How small can Gd⁵⁵⁺ be?

Gd⁵⁵⁺ (fluorine-like gadolinium) has 9 electrons and a fixed nucleus, with H = Σᵢ(−½∇ᵢ² − 64/rᵢ) + W (continuum, nonrelativistic, atomic units), where W sums 1/rᵢⱼ over 36 pairs. What do bounds on energies prove about ⟨Σrᵢ⟩, ⟨Σrᵢ²⟩ and ⟨Σ1/rᵢ²⟩ in an exact ground state, of energy E?

Bounds are rounded outwards (lower ones down, upper ones up), as are the two percentages that pin ⟨Σ1/rᵢ²⟩. The gap and percentages come from the printed numbers.

The Hartree–Fock determinant 1s² 2s² 2p⁵ ²P° gives E ≤ −7234.6. So for an observable A and any number t, a lower bound L on H + tA gives, in the ground state, t⟨A⟩ ≥ L − E ≥ L + 7234.6. Smearing the 9 electrons to Gaussians of width s lowers their repulsion, and their difference from a screening charge (charges q shaped like exp(−r²/a²)) has a positive Coulomb energy. Dropping that square gives Onsager's inequality W ≥ Σᵢu(rᵢ) − D, with u(r) = maxₛ[Σq erf(r/√(a² + s²))/r − 1/(√(2π)s)] and D = ΣΣqq′/√(π(a² + a′²)). That leaves independent electrons, whose lowest levels we add up. At t = 0, (q, a) = (1.37, 0.022), (2.76, 0.052), (4.82, 0.099) gives D ≤ 469.38 (the unrounded sum of self-energies near 34.0, 58.4, 93.6 and cross terms near 75.6, 73.5, 134). At a few radii, with one term for each Gaussian and the smeared electron's self-energy last, adding the terms as rounded:

r | best s | u(r) | screened charge 64 − ru
0.01 | 0.016 | 54 + 57 + 54 − 25 = 140 | 62.6
0.02 | 0.019 | 46 + 54 + 53 − 21 = 132 | 61.4
0.05 | 0.029 | 26.0 + 42.2 + 48.9 − 13.8 = 103.3 | 58.8
0.1 | 0.049 | 13.6 + 26.3 + 38.5 − 8.1 = 70.3 | 57.0
0.2 | 0.10 | 6.8 + 13.6 + 23.0 − 4.0 = 39.4 | 56.1

Lower bounds on the filled levels of −½∇² − 64/r + u are 1s² −1919.93, 2s² −435.48, 2p⁵ −426.75, so E ≥ −6844.57 − 469.38 ≥ −7314.0. That gap, 79.4 or 1.1% of the upper bound's size, gets divided by t, so t can't be small, while a large t distorts the atom.

The virial theorem puts the kinetic energy at T ≤ 7314.0. Hardy's inequality gives ⟨Σ1/rᵢ²⟩ ≤ 8T ≤ 58512. Filling oscillator shells, 2 × 1.5 + 6 × 2.5 + 1 × 3.5 = 21.5, gives ⟨Σrᵢ²⟩ ≥ 21.5²/2T ≥ 0.0316. Filling hydrogenic ones gives ⟨Σ1/rᵢ⟩ ≤ 2√((2/2 + 7/8)T) ≤ 235, so ⟨Σrᵢ⟩ ≥ 9²/235 ≥ 0.344. Adding tA to the one-electron potential, and refitting the screening, gives, around the best t:

A | t | L | ⟨A⟩
Σ1/rᵢ² | −0.015 | −7631.1 | ≤ 26434
Σ1/rᵢ² | −0.03 | −8000.8 | ≤ 25540
Σ1/rᵢ² | −0.07 | −9422.7 | ≤ 31259
Σ1/rᵢ² | 0.015 | −7037.4 | ≥ 13146
Σ1/rᵢ² | 0.03 | −6800.4 | ≥ 14473
Σ1/rᵢ² | 0.07 | −6278.7 | ≥ 13655
Σrᵢ | 1000 | −6691.7 | ≥ 0.542
Σrᵢ | 2000 | −6117.3 | ≥ 0.558
Σrᵢ | 5000 | −4536.1 | ≥ 0.539
Σrᵢ² | 5000 | −7024.5 | ≥ 0.0420
Σrᵢ² | 10000 | −6779.6 | ≥ 0.0455
Σrᵢ² | 20000 | −6348.0 | ≥ 0.0443

With the term 10000r², (q, a) = (1.21, 0.021), (3.1, 0.047), (4.67, 0.085) gives D ≤ 534.98 and, per electron, the lower bounds 1s² −1899.83, 2p⁶ −351.54, 2s −335.68, so H + tA ≥ −6244.58 − 534.98 ≥ −6779.6. Hence ⟨Σrᵢ²⟩ ≥ (−6779.6 + 7234.6)/10000 ≥ 0.0455. Compared with t = 0, this filling has 1 more in 2p, with 1 fewer in 2s.

With the term 2000r, (q, a) = (1.24, 0.021), (3.26, 0.047), (4.48, 0.086) gives D ≤ 540.09 and, per electron, the lower bounds 1s² −1859.04, 2p⁶ −268.37, 2s −248.83, so H + tA ≥ −5577.13 − 540.09 ≥ −6117.3. Hence ⟨Σrᵢ⟩ ≥ (−6117.3 + 7234.6)/2000 ≥ 0.558.

The term −0.03/r² lowers the effective l of s states to √(¼ − 0.06) − ½ = −0.064. Then (q, a) = (1.42, 0.02), (2.84, 0.051), (4.71, 0.097) gives D ≤ 491.55 and, per electron, the lower bounds 1s² −2202.10, 2s² −465.76, 2p⁵ −434.70, so H + tA ≥ −7509.22 − 491.55 ≥ −8000.8. Hence ⟨Σ1/rᵢ²⟩ ≤ (−8000.8 + 7234.6)/(−0.03) ≤ 25540.

For comparison, per electron in the determinant's (not canonical) orbitals:

subshell | ⟨1/r²⟩ | ⟨r⟩ | ⟨r²⟩
1s | 8090 | 0.0237 | 0.000748
2s | 925 | 0.0984 | 0.0113
2p | 306 | 0.0832 | 0.00835
sum over all 9 | 19560 | 0.660 | 0.0658

So ⟨Σ1/rᵢ²⟩, of which 1s supplies 83%, is pinned between 73% and 131% of the determinant's value. The bound on ⟨Σrᵢ⟩ reaches 85% (from T alone, 52%), and that on ⟨Σrᵢ²⟩, of which 2p supplies 63%, reaches 69% (from T alone, 48%). Neither gets an upper bound, since for t < 0 the energy is unbounded below.